Inner projections for two particles in a one-dimensional trap, with dipolar repulsion

Two particles in ℝ have H = ½(p₁² + p₂² + r₁² + r₂²) + V in oscillator units, with V = 3/r³ at distance r. E is the second level with odd relative parity (as for polarized fermions) and an unexcited centre of mass.

Bounds are rounded outwards (lower ones down, upper ones up). Gaps come from the printed numbers.

Write the state as f(r) times the free r exp(−r²/4). On f, H = 2 + K + V, and means ⟨…⟩ have the weight r² exp(−r²/2). Here Krᵏ = k rᵏ − k(k + 1) rᵏ⁻², so Kr = −2/r + r, Kr² = −6 + 2r² and Kr³ = −12r + 3r³. Its levels are 0, 2, 4, 6, … ⟨Krᵏ⟩ = 0 and ⟨r⟩ = μ = 2√(2/π) ≈ 1.595769 give ⟨r⁻¹⟩ = (1/2)μ, ⟨r²⟩ = 3, ⟨r³⟩ = 4μ, ⟨r⁴⟩ = 15, ⟨r⁵⟩ = 24μ, ⟨r⁶⟩ = 105, ⟨r⁷⟩ = 192μ, ⟨r⁸⟩ = 945 and ⟨r⁹⟩ = 1920μ.

Schwarz's inequality gives V ≥ |g⟩⟨g|/⟨g²/V⟩ for any g. Choosing g = (K − ε)f makes this weaker repulsion solvable: it lifts as many of K's levels above ε as the quadratic form G = ⟨fg⟩ + ⟨g²/V⟩ has negative directions. Try f = 1 − (1/3)r², with Kf = 2 − (2/3)r² and 1/V = r³/3:
⟨f²⟩ = ⟨1 − (2/3)r² + (1/9)r⁴⟩ = 1 − 2 + 5/3 = 2/3
⟨r³f²⟩ = ⟨r³ − (2/3)r⁵ + (1/9)r⁷⟩ = 4μ − 16μ + (64/3)μ = (28/3)μ.
So G ≈ 4.9646(ε − 2)² − 0.66667(ε − 2), negative from 2.000 to 2.134. Hence E − 2 ≥ 2.134.

At ε = 3.127, one of two levels must be lifted:
f = 1 − 2.87r − 1.54r² + 1.09r³
g = 5.74/r + 6.113 − 6.97551r + 1.73558r² − 0.13843r³
⟨fg⟩ ≈ ⟨5.74/r − 10.3608 − 33.35942r + 18.597874r² + 12.285911r³ − 9.878805r⁴ + 2.1049644r⁵ − 0.1508887r⁶⟩ ≈ −8.2078
⟨g²/V⟩ ≈ ⟨10.982533r + 23.392413r² − 14.236695r³ − 21.786042r⁴ + 22.762588r⁵ − 8.6351855r⁶ + 1.6478259r⁷ − 0.16017089r⁸ + 0.0063876216r⁹⟩ ≈ 8.1988.
G ≈ −0.0090 < 0, so E − 2 ≥ 3.127. Bazley's projection on 2, 3, 4, 8 and 16 of K's eigenfunctions gives 2.291, 2.651, 2.889, 3.107 and 3.1335.

Building f from the first n of 1, r, r², …, with Rayleigh–Ritz in r, r², r³, …, encloses E − 2. Gaps are relative to V's shift of this level, about 1.14.
n | lower | upper | gap | time
3 | 2.70 | 3.15 | 39% | 10 ms
4 | 3.127 | 3.139 | 1.1% | 10 ms
6 | 3.1327 | 3.1357 | 0.26% | 20 ms
8 | 3.13495 | 3.13562 | 0.059% | 30 ms
12 | 3.135244 | 3.135311 | 0.0059% | 60 ms
16 | 3.135261 | 3.135274 | 0.0011% | 0.11 s
24 | 3.13527247 | 3.13527288 | 3.6×10⁻⁵% | 0.25 s
So 5.13527247 ≤ E ≤ 5.13527288.